Positive kernels for the spin-1 chain with Heisenberg couplings (3/4)^(r − 1), short-range Heisenberg bonds and single-ion anisotropy

Each site n ∈ ℤ has a spin Sₙ of length 1 (ħ = 1), and

H = Σₙ Σᵣ J(r) Sₙ·Sₙ₊ᵣ + Σₙ [−0.25 Sₙ·Sₙ₊₁ + 0.5 (Sᶻₙ)²],

with J(r) = (3/4)^(r − 1) for every r ≥ 1. Bound the ground-state energy per site, e, with no cut-off on the range.

Bounds are rounded outwards (lower ones down, upper ones up), and each term of a lower bound, such as the self-energy, is rounded down. Gaps and percentages come from the printed numbers.

For a block of ℓ adjacent spins with total spin T, let Q(ℓ) = T² ≥ 0. Summed over positions, it holds each pair at distance r < ℓ with weight 2(ℓ − r), and each Sₙ² with weight ℓ. Since J = 1, 3/4, 9/16, 27/64, 81/256, 243/1024, … is convex, the numbers a(ℓ) = [J(ℓ − 1) − 2J(ℓ) + J(ℓ + 1)]/2 are positive: a(4) = 9/512, a(5) = 27/2048, a(6) = 81/8192, a(7) ≈ 0.00742, …. Per site, the sum of a(ℓ)Q(ℓ) over ℓ ≥ 4 is ½G(0) Sₙ² + Σᵣ G(r) Sₙ·Sₙ₊ᵣ, where G equals J for r ≥ 3 and continues inwards along a straight line, G(2) = 45/64, G(1) = 27/32 and G(0) = 63/64. G is called a positive kernel because this operator is nonnegative.

Taking that operator out of H leaves J − G = 5/32 at r = 1 and 3/64 at r = 2, the short-range terms, and the self-energy −(63/128) Sₙ² = −63/64. Apart from that constant, this is the sum of the translates of

K = −(3/64) (S₁·S₂ + S₂·S₃) + (3/64) S₁·S₃ + (1/6) [(Sᶻ₁)² + (Sᶻ₂)² + (Sᶻ₃)²],

and so at least K's lowest level per site. The sectors of K begin at −0.0284 for total Sᶻ = 0 (7 states), 0.113 for ±1 (6), 23/96 ≈ 0.240 for ±2 (3) and 29/64 ≈ 0.453 for ±3 (1). So e ≥ −0.0284 − 0.9844 = −1.0128.

A matrix-product state of bond dimension 24, with blocks of over 49 spins bounded piecewise by Cauchy–Schwarz, gives e ≤ −0.560. It has ⟨Q(4)⟩ = 3.17, ⟨Q(5)⟩ = 3.62, ⟨Q(6)⟩ = 4.17, ⟨Q(7)⟩ = 4.32 and ⟨Q(12)⟩ = 5.41. Its Σ a(ℓ)⟨Q(ℓ)⟩ over 4 ≤ ℓ ≤ 49 is 0.29, which is 64% of the gap from −0.560 down to −1.0128.

Using only blocks with ℓ ≥ 6 gives G(0), …, G(4) ≈ 0.71191, 0.6328, 0.5537, 0.4746, 0.3955, so J − G ≈ 0.3672, 0.1963, 0.0879, 0.0264. Sharing each remaining term unevenly among its copies on five spins gives

K = 0.025 S₁·S₂ + 0.0336 S₂·S₃ + 0.0336 S₃·S₄ + 0.025 S₄·S₅ + 0.07 S₁·S₃ + 0.0563 S₂·S₄ + 0.07 S₃·S₅ + 0.04395 S₁·S₄ + 0.04395 S₂·S₅ + 0.0264 S₁·S₅ + 0.025 (Sᶻ₁)² + 0.1 (Sᶻ₂)² + 0.25 (Sᶻ₃)² + 0.1 (Sᶻ₄)² + 0.025 (Sᶻ₅)².

The lowest sectors of K begin at −0.1247 for total Sᶻ = 0, −0.089 for ±1, −0.008 for ±2 and 0.156 for ±3. So e ≥ −0.1247 − 0.7120 (self-energy) − 0.0002 (rounding of the couplings) = −0.8369.

Below, couplings that fit in a cluster are bounded by minimizing over density matrices with equal left and right marginals. The longer ones are each set to their least value, −2 J(r), or absorbed in a kernel that equals J at those distances. It is the straight line, or an optimized one that may hold any squares of weighted sums of 25 adjacent spins. A gap is the distance to −0.560 as a fraction of that bound's depth below the infinite-temperature energy of 1/3.

spins | ΣJ beyond the cluster | bond by bond | gap | straight line | gap | optimized | gap | its time
3 | 2.3 | −5.698 | 575% | −1.0124 | 51% | −0.851 | 33% | 0.1 s
4 | 1.7 | −4.570 | 449% | −0.907 | 39% | −0.802 | 27% | 0.2 s
5 | 1.3 | −3.576 | 338% | −0.836 | 31% | −0.745 | 21% | 0.7 s

Altogether −0.745 ≤ e ≤ −0.560. The lower bound comes from the table's optimized entry for five spins, by a separate certificate that is not printed. On five spins the optimized kernel leaves a gap of 0.185, 16 times smaller than the 3.016 from bounding far bonds one by one. The kernels there, and the uncertified means of Sₙ·Sₙ₊ᵣ, are:

r | J | straight-line G | optimized G | mean with the optimized G | in the trial state
0 | – | 0.71 | 0.61 | – | –
1 | 1.0 | 0.63 | 0.58 | 0.055 | −0.134
2 | 0.75 | 0.55 | 0.54 | −0.714 | −0.971
3 | 0.56 | 0.47 | 0.47 | −0.714 | −0.070
4 | 0.42 | 0.40 | 0.39 | 0.055 | 0.396